Random isotopes in a harmonic Union Jack lattice: the zero-point energy

Atoms of mass 1 on the infinite Union Jack lattice (a square lattice of A sites, with a B site in every square joined to its corners) have one displacement x each. An A site (1/2 of all) has 4 square bonds and 4 diagonal bonds, and a B site has 4 diagonal bonds. A bond costs ½K(x_i − x_j)², with K = 1 (square) and 3 (diagonal). Independently, with probability 3/4, each A atom has its mass multiplied by 2.
Bound the quantum ground-state energy per atom, e, with ħ = 1.

Bounds and ranges, including those in percent, are rounded outwards (lower ends down, upper ends up). Gaps and other percentages come from the printed bounds.

Let ξ = 1 or 1/2 be the factor on an A atom's inverse mass, so that ξ_k = ⟨ξᵏ⟩ = 5/8, 7/16, 11/32, 19/64. With D the force-constant matrix in mass-weighted coordinates, e = ½ tr √D per atom. This is 1.800373 to 1.800412 if every ξ = 1, and 1.518773 to 1.518812 if every ξ = 1/2. It is jointly concave in the ξ's and, as a trace norm, jointly convex in their square roots. By Jensen's inequality, the uniform crystal with ξ = 5/8 gives e ≤ 1.59867, and that with ξ = 0.6089 ≤ ⟨√ξ⟩² gives e ≥ 1.58880. With Φ the force constants, D has the spectrum of D′ = √Φ M⁻¹ √Φ, which is linear in the ξ's. Raising one ξ lowers D′^(−1/2), and with it the slope of e in any other, so e is also concave in the probability. Two pure domains thus give e ≥ 1/4 × 1.800373 + 3/4 × 1.518773 ≥ 1.58917.

At most μ₀ = 1 mode per atom can have ω > 0. The moments μ_k = tr Dᵏ per atom are sums over closed walks on the atoms. Staying has the weight 16/m on A and 12/m on B, and stepping along a bond −K/m. Using one A atom j times brings a factor ξ_j:
μ₁ = 6 + 8ξ₁ = 11
μ₂ = 72 + 36ξ₁ + 128ξ₂ + 2ξ₁² = 4841/32
μ₃ = 864 + 648ξ₁ + 864ξ₂ − 108ξ₁² + 2048ξ₃ + 96ξ₁ξ₂ = 37361/16
μ₄ = 10368 + 10368ξ₁ + 15120ξ₂ − 108ξ₁² + 18432ξ₃ − 4320ξ₁ξ₂ + 144ξ₁³ + 32768ξ₄ + 2048ξ₁ξ₃ + 1026ξ₂² + 12ξ₁²ξ₂ + 4ξ₁⁴ = 39913229/1024

Now 2e sums ω over the modes, and μ_k sums ω²ᵏ. By Hölder's inequality, e ≤ ½√(μ₀μ₁) ≤ 1.6584 and e ≥ ½√(μ₁³/μ₂) ≥ 1.4830. Polynomials that are nonnegative for ω ≥ 0 and have no odd power beyond ω, summed over the modes, do better:
(ω − 2)²(ω − 4)²(ω² + 12ω + 44) = ω⁶ − 48ω⁴ + 1200ω² − 3456ω + 2816 ≥ 0, so 6912e ≤ 2816μ₀ + 1200μ₁ − 48μ₂ + μ₃, or e ≤ 1.6044.
ω(ω − 3)²(ω − 4)²(61ω³ + 854ω² + 4309ω + 8232) = 61ω⁸ − 3194ω⁶ + 64621ω⁴ − 762480ω² + 1185408ω ≥ 0, so 2370816e ≥ 762480μ₁ − 64621μ₂ + 3194μ₃ − 61μ₄, or e ≥ 1.5572.

Such polynomials with n double roots need the moments up to μ_2n, and the best roots are Gauss nodes. The moments are exact, from an expansion in the fluctuations of ξ with the listed number of terms.
n | μ_2n/μ_(2n−1) | terms | e ≥ | e ≤ | gap/upper bound | seconds from n − 1 to n
2 | 16.7 | 407 | 1.560 | 1.603 | 2.7% | 0.004
3 | 18.5 | 2321 | 1.5787 | 1.5936 | 0.93% | 0.008
4 | 19.6 | 11946 | 1.5839 | 1.5912 | 0.46% | 0.03
5 | 20.2 | 58004 | 1.5862 | 1.5904 | 0.26% | 0.1
6 | 20.6 | 276386 | 1.58740 | 1.58993 | 0.16% | 0.7
7 | 20.9 | 1285242 | 1.58808 | 1.58970 | 0.10% | 4
The moments haven't caught up with the lower bound from uniform crystals, and 1.58917 ≤ e ≤ 1.58970.

The random mixture lies at most 0.034% above two pure domains. At other probabilities, with n = 6 or the domains for the lower bound:
probability | μ₁ | μ₂ | e ≥ | e ≤ | excess over domains
0.1 | 13.6 | 226.405 | 1.77221 (domains) | 1.77283 | at most 0.035%
0.25 | 13 | 209.03125 | 1.72997 (domains) | 1.73067 | at most 0.041%
0.5 | 12 | 180.125 | 1.65957 (domains) | 1.66033 | at most 0.046%
0.9 | 10.4 | 134.005 | 1.54693 (domains) | 1.54761 | at most 0.044%